Charge transfer with four strictly correlated electrons on 11 sites of a face-centred cubic lattice

A finite lattice model has four electrons, at most one per site. With coordinates in units of 1/√2, the sites are A (1,2,0), B (2,2,1), C (3,2,2), D (2,3,2), E (2,0,3), F (1,1,3), G (2,2,3), H (4,2,3), J (3,3,3), K (2,4,3), L (0,1,4). The Coulomb pair energy 36/r is rounded to w = 36, 25, 21, 18, 16, 15, 14, 13, 12 at squared distances r² = 1, 2, 3, 4, 5, 6, 7, 8, 9. For 0 ≤ x ≤ 0.7 the mean occupations are ρ = A 0.4, B 0.4, C 0.4, D 0.3, E 0.5, F 0.4, G 0.3, H 0.7 − x, J 0.3, K x, L 0.3. A plan is a mixture of configurations (lists of occupied sites) with these means, and V(x) is the least mean repulsion of any plan.

The pair energies are
   B  C  D  E  F  G  H  J  K  L
A 36 18 21 14 16 16 12 14 14 12
B    36 36 18 21 25 18 21 18 14
C       36 21 21 36 36 36 21 14
D          16 21 36 21 36 36 15
E             36 25 18 16 13 21
F                36 16 18 16 36
G                   25 36 25 21
H                      36 18 12
J                         36 14
K                            14

Lower bounds. For a potential u on the sites, let c be the least of repulsion minus summed u over the 330 configurations. Averaging over a plan gives V(x) ≥ c + Σ u_i ρ_i(x), a line of slope u_K − u_H. Each u below is optimal at the stated x, and a configuration that attains c is in brackets.
1. At x = 0, u = (0, 25, 40, 28, 15, 20, 30, 20, 24, 3, 1) has c = 119 − 80 = 39 (ACFH) and Σuρ = 80.4 − 17x, so V ≥ 119.4 − 17x.
2. At x = 0.7, u = (0, 26, 34, 40, 8, 17, 35, 9, 29, 15, 1) has c = 106 − 66 = 40 (ACFK) and Σuρ = 72.6 + 6x, so V ≥ 112.6 + 6x.
3. Lines 1 and 2 cross at x ≈ 0.30, where u = (0, 21, 36, 32, 15, 20, 38, 16, 28, 11, 1) has c = 101 − 62 = 39 (ACEK) and Σuρ = 79.2 − 5x, so V ≥ 118.2 − 5x.
4. Lines 2 and 3 cross at x ≈ 0.51, where u = (0, 22, 36, 36, 11, 17, 38, 15, 31, 14, 1) has c = 123 − 84 = 39 (ACFJ) and Σuρ = 77.8 − x, so V ≥ 116.8 − x.
5. Lines 3 and 4 cross at x = 0.35, where u = (0, 21, 36, 35, 12, 17, 38, 16, 31, 14, 1) has c = 101 − 62 = 39 (ACEK) and Σuρ = 78.3 − 2x, so V ≥ 117.3 − 2x.

Upper bounds. At both ends, and wherever the highest line changes, a plan attains it:
x = 0: 0.3 ACFJ + 0.2 BEGH + 0.2 DEHL + 0.1 ACFH + 0.1 BDEH + 0.1 BGHL costs 0.3·123 + 0.2·129 + 0.2·103 + 0.1·119 + 0.1·127 + 0.1·115 = 119.4.
Lines 1 and 3, x = 1.2/12 = 0.1: 0.3 ACFJ + 0.2 BEGH + 0.1 ADEH + 0.1 BFHK + 0.1 BGHL + 0.1 CDEL + 0.1 DEHL costs 0.3·123 + 0.2·129 + 0.1·102 + 0.1·107 + 0.1·115 + 0.1·123 + 0.1·103 = 117.7.
Lines 3 and 5, x = 0.9/3 = 0.3: 0.2 ACFK + 0.2 BEGJ + 0.1 ACFJ + 0.1 ADEH + 0.1 BFHK + 0.1 BGHL + 0.1 CDEL + 0.1 DEHL costs 0.2·106 + 0.2·141 + 0.1·123 + 0.1·102 + 0.1·107 + 0.1·115 + 0.1·123 + 0.1·103 = 116.7.
Lines 5 and 4, x = 0.5: 0.3 ACFK + 0.1 ADEJ + 0.1 BEGJ + 0.1 BEGK + 0.1 BFHK + 0.1 BGHL + 0.1 CDEL + 0.1 DEJL costs 0.3·106 + 0.1·117 + 0.1·141 + 0.1·124 + 0.1·107 + 0.1·115 + 0.1·123 + 0.1·118 = 116.3.
Lines 4 and 2, x = 4.2/7 = 0.6: 0.3 ACFK + 0.2 BEGK + 0.1 ADEJ + 0.1 BFHK + 0.1 BGJL + 0.1 CDEL + 0.1 DEJL costs 0.3·106 + 0.2·124 + 0.1·117 + 0.1·107 + 0.1·131 + 0.1·123 + 0.1·118 = 116.2.
x = 0.7: 0.4 ACFK + 0.3 BEGK + 0.2 DEJL + 0.1 BDJL costs 0.4·106 + 0.3·124 + 0.2·118 + 0.1·136 = 116.8.
Mixing neighbouring plans attains it in between, so V is exact throughout. Its greatest sag below its end-to-end chord is 1.59, and relative to that the largest gap was 148% with 2 lines, 40% with 3 and 9.4% with 4.

At a kink two potentials are optimal, so their difference stops a combination of counts n from fluctuating:
x | slope | in every optimal plan
0.1 | −17 → −5 | 2n(GK) + n(DJ) − n(BCH) = 0, and also n(DGJK) = 1
0.3 | −5 → −2 | n(DJK) − n(EF) = 0
0.5 | −2 → −1 | n(BD) − n(EH) = 0
0.6 | −1 → 6 | 4n(BD) + n(K) − 2n(CJ) − 3n(EG) − 6n(H) = −1, and also n(ABDKL) = 2
For any bias b between −17 and −5, V(x) − bx is least at x = 0.1.